A particle in a polyomino of 17 squares

· · · · A · ·
· B C D E F G
· H I J K L ·
M N O P Q · ·

A to Q are unit squares. Bound the lowest eigenvalue λ of the continuum −∇² in the lettered region, with ψ = 0 on its walls. How much does λ rise when one square is removed?

Bounds, including those on each rise, are rounded outwards (lower ones down, upper ones up). Gaps and rises come from the printed bounds.

Enlarging the region lowers λ, so the enclosing 7×4 box gives λ ≥ π²(1/49 + 1/16) ≥ 0.8182. Rounding it into a disc of the same area 17 also lowers it (Faber–Krahn), so λ ≥ 2.4048²π/17 ≥ 1.068. Along a wall-to-wall chord of length ℓ, the kinetic energy is at least π²/ℓ² per unit probability. Summed over the axis-parallel chords through a point, 1/ℓ² is 1/36 + 1/16 = 13/144 in E; 1/25 + 1/16 = 41/400 in K and Q; 1/36 + 1/9 = 5/36 in B, C and D; 1/25 + 1/9 = 34/225 in H, I, J, N, O and P; 1/36 + 1/4 = 5/18 in F; 1/25 + 1/4 = 29/100 in L; and no less in A, G and M. So λ ≥ 13π²/144 ≥ 0.8910.

The inscribed 4×3 rectangle BCDEHIJKNOPQ gives λ ≤ 25π²/144 ≤ 1.714. A better trial state mixes the normalized ground states of two rectangles, each extended by zero: u₁ on BCDEHIJKNOPQ (4×3, level 1.714) and u₂ on BCDEFHIJKL (5×2, level 2.863). Where they overlap, (∫uᵢuⱼ, ∫∇uᵢ·∇uⱼ) is (0.753, 1.13) for u₁u₂. These are rounded to the safe side, and ψ = 20u₁ + 3u₂ has ∫ψ² ≥ 499.36 and ∫|∇ψ|² ≤ 846.967, so λ ≤ 1.697.

Hersch's method gives each shared edge its own number p, and adds p∫ψ² over that edge to the energy on one side and −p∫ψ² on the other, which changes nothing in total. Each square then separates into intervals with these Robin coefficients at their ends (∞ at walls), and λ is at least the lowest square's level. The table gives each interval's two coefficients and its ground state, with rounded constants and coordinates measured within the square, and adds up the exact levels, each rounded down.

square | x ends: ground state | y ends: ground state | level ≥
A | (∞, ∞): sin(πx) | (−2.9, ∞): sinh(2.88(1−y)) | 9.869 − 8.306 = 1.563
B | (∞, −0.85): sin(0.661x) | (−0.61, ∞): sin(1.04(1−y)) | 0.436 + 1.082 = 1.518
C | (0.85, −0.16): cos(0.669x − 0.90) | (−0.61, ∞): sin(1.04(1−y)) | 0.447 + 1.082 = 1.529
D | (0.16, 0.03): cos(0.428x − 0.36) | (−0.5, ∞): sin(1.17(1−y)) | 0.183 + 1.358 = 1.541
E | (−0.03, 1.07): cos(0.859x + 0.035) | (−0.36, 2.9): sin(0.889(1−y) + 0.30) | 0.738 + 0.789 = 1.527
F | (−1.07, 2.9): sinh(0.898(1−x) + 0.32) | (−0.07, ∞): sin(1.52(1−y)) | −0.806 + 2.325 = 1.519
G | (−2.9, ∞): sinh(2.88(1−x)) | (∞, ∞): sin(πy) | −8.306 + 9.869 = 1.563
H | (∞, −0.79): sin(0.777x) | (0.4, 0.61): cos(0.960y − 0.39) | 0.604 + 0.922 = 1.526
I | (0.79, −0.16): cos(0.644x − 0.89) | (0.61, 0.61): cos(1.05y − 0.53) | 0.414 + 1.105 = 1.519
J | (0.16, 0.36): cos(0.700x − 0.22) | (0.63, 0.5): cos(1.01y − 0.56) | 0.489 + 1.028 = 1.517
K | (−0.36, 1.33): sin(0.607(1−x) + 0.43) | (1.01, 0.36): cos(1.08y − 0.75) | 0.368 + 1.158 = 1.526
L | (−1.33, ∞): sinh(1.03(1−x)) | (∞, 0.07): sin(1.61y) | −1.058 + 2.605 = 1.547
M | (∞, −2.9): sinh(2.88x) | (∞, ∞): sin(πy) | −8.306 + 9.869 = 1.563
N | (2.9, −0.77): sinh(0.246x + 0.085) | (∞, −0.4): sin(1.26y) | −0.061 + 1.598 = 1.537
O | (0.77, −0.13): cos(0.665x − 0.86) | (∞, −0.61): sin(1.04y) | 0.442 + 1.082 = 1.524
P | (0.13, 0.42): cos(0.713x − 0.18) | (∞, −0.63): sin(1.02y) | 0.508 + 1.031 = 1.539
Q | (−0.42, ∞): sin(1.25(1−x)) | (∞, −1.01): sinh(0.173y) | 1.551 − 0.031 = 1.520

Hence λ ≥ 1.517, set by J. Subdividing tightens this. Each row below uses the optimal p on its grid for the lower bound, and Rayleigh–Ritz with piecewise biquadratic functions for the upper one. Graded parts grow as 1:3:5:… from both ends.

parts per side | numbers p | functions | lower | upper | gap/upper | time
1 | 23 | 47 | 1.526 | 1.584 | 3.7% | 5 ms
2 equal | 114 | 229 | 1.545 | 1.577 | 2.0% | 20 ms
4 equal | 500 | 1001 | 1.559 | 1.574 | 0.95% | 40 ms
8 equal | 2088 | 4177 | 1.5664 | 1.5728 | 0.41% | 0.1 s
8 graded | 2088 | 4177 | 1.5690 | 1.5723 | 0.21% | 0.1 s
16 graded | 8528 | 17057 | 1.57123 | 1.57214 | 0.058% | 0.8 s

The certificate's 1.517 closes 89% of the gap between Faber–Krahn's 1.068 and the upper bound 1.57214.

Removing a square can only raise λ. The same method encloses the new level, here for seven of the squares, favouring the well-occupied ones, beside the (uncertified) probability that each held before. Rises are measured from [1.57123, 1.57214].

removed | probability | lower | upper | rise
C | 6.3% | 2.143 | 2.150 | 36% to 37%
D | 8.6% | 2.455 | 2.461 | 56% to 57%
E, which cuts off A | 5.5% | 1.924 | 1.927 | 22% to 23%
I | 19% | 2.490 | 2.498 | 58% to 59%
J | 25% | 3.330 | 3.335 | 111% to 113%
K | 11% | 2.126 | 2.128 | 35% to 36%
Q | 2.3% | 1.868 | 1.872 | 18% to 20%